Hydrogen in a lens-shaped cavity

Hard paraboloids keep an electron to r + z < 4 and r − z < 4, with H = −½∇² − 1/r, in atomic units. Enclose E, the lowest level with L_z = 2, in the 3D continuum.

Bounds are rounded outwards (lower ones down, upper ones up), as are the least and greatest ratios before they are added. Gaps come from the printed numbers.

The cavity runs from z = −2 to 2, so the free atom gives E ≥ −1/18. The ball of radius 2 about the nucleus fits inside, so a local-energy bound in it gives E ≤ 3.328. The ball of radius 4 contains the cavity, so a local-energy bound in it gives E ≥ 0.62135.

With ξ = r + z, η = r − z and ψ = (x + iy)² f(ξ)g(η), r(H − ε)ψ/ψ = α(ξ) + β(η) − 1, where
  αf = −ξf″ − 3f′ − ½εξf,
  βg = −ηg″ − 3g′ − ½εηg.
For positive f and g that vanish at the wall, min α + min β ≥ 1 proves E ≥ ε, and max α + max β ≤ 1 proves E ≤ ε, since (H − ε)ψ/ψ then has one sign (Barta). Put ξ = 4t in f and η = 4t in g, with derivatives in t from now on. When a quotient's numerator and denominator are expanded in t^j(1 − t)^(n − j), it is a weighted mean of the ratios of their coefficients.

At ε = 1.2:
  αf = −0.25t f″ − 0.75f′ − 2.4t f, and a finite α needs f″(1) = −3f′(1),
  f = (1 − t)(4 − 3t² + t³) = 4 − 4t − 3t² + 4t³ − t⁴,
  α = (3 − 0.6t − 6t² + 7.2t³ − 2.4t⁴)/(4 − 3t² + t³),
  with ratios 3/4 ≈ 0.750, 11.4/16 ≈ 0.713, 10.2/21 ≈ 0.486, 5.4/11 ≈ 0.491, 1.2/2 ≈ 0.600.
  βg = −0.25t g″ − 0.75g′ − 2.4t g, and a finite β needs g″(1) = −3g′(1),
  g = (1 − t)(11 + 3t − 12t² + 4t³) = 11 − 8t − 15t² + 16t³ − 4t⁴,
  β = (6 + 9.6t − 31.2t² + 28.8t³ − 9.6t⁴)/(11 + 3t − 12t² + 4t³),
  with ratios 6/11 ≈ 0.545, 33.6/47 ≈ 0.715, 33.6/63 ≈ 0.533, 19.2/33 ≈ 0.582, 3.6/6 ≈ 0.600.
Since 0.48 + 0.53 > 1, E ≥ 1.2.

At ε = 1.5:
  αf = −0.25t f″ − 0.75f′ − 3t f,
  f = (1 − t)(3 + 2t − 3t² − t³ + t⁴) = 3 − t − 5t² + 2t³ + 2t⁴ − t⁵,
  α = (0.75 + 1.75t − 2.75t² + 0.25t³ + 3t⁴ − 3t⁵)/(3 + 2t − 3t² − t³ + t⁴),
  with ratios 0.75/3 ≈ 0.2500, 5.5/17 ≈ 0.3235, 11.75/35 ≈ 0.3357, 10/32 ≈ 0.3125, 6/13 ≈ 0.4615, 0/2 ≈ 0.0000.
  βg = −0.25t g″ − 0.75g′ − 3t g,
  g = (1 − t)(7 + 2t − 7t² + 2t³) = 7 − 5t − 9t² + 9t³ − 2t⁴,
  β = (3.75 + 0.75t − 18t² + 21t³ − 6t⁴)/(7 + 2t − 7t² + 2t³),
  with ratios 3.75/7 ≈ 0.5357, 15.75/30 ≈ 0.5250, 6.75/41 ≈ 0.1646, 2.25/22 ≈ 0.1023, 1.5/4 ≈ 0.3750.
Since 0.462 + 0.536 < 1, E ≤ 1.5.

Polynomials fitted to flatten α and β do better, and are checked exactly. Numerical solutions guide the fits and each ε. The ranges are taken at ε ≈ E, and gaps are relative to the rise 1.37 above the free level. Degree 2 gave no enclosure.
degree | range of α | range of β | lower | upper | relative gap | seconds
3 | 0.61 | 0.61 | 1.1 | 2.7 | 1.2 | 0.2
4 | 0.073 | 0.073 | 1.269 | 1.356 | 0.064 | 0.1
6 | 0.0017 | 0.0017 | 1.3097 | 1.3117 | 0.0015 | 0.1
8 | 1.7e-5 | 1.7e-5 | 1.310687 | 1.310707 | 1.5e-5 | 0.1
11 | 1.4e-8 | 1.4e-8 | 1.310696868 | 1.310696885 | 1.2e-8 | 0.2
α and β approach the separation constants 0.5000 and 0.5000 (uncertified).

Varying the limit on r + z:
limit on r + z | lower | upper
2.8 | 1.991821 | 1.991822
3.6 | 1.486693 | 1.486694
4 | 1.310696 | 1.310697
5.6 | 0.866756 | 0.866757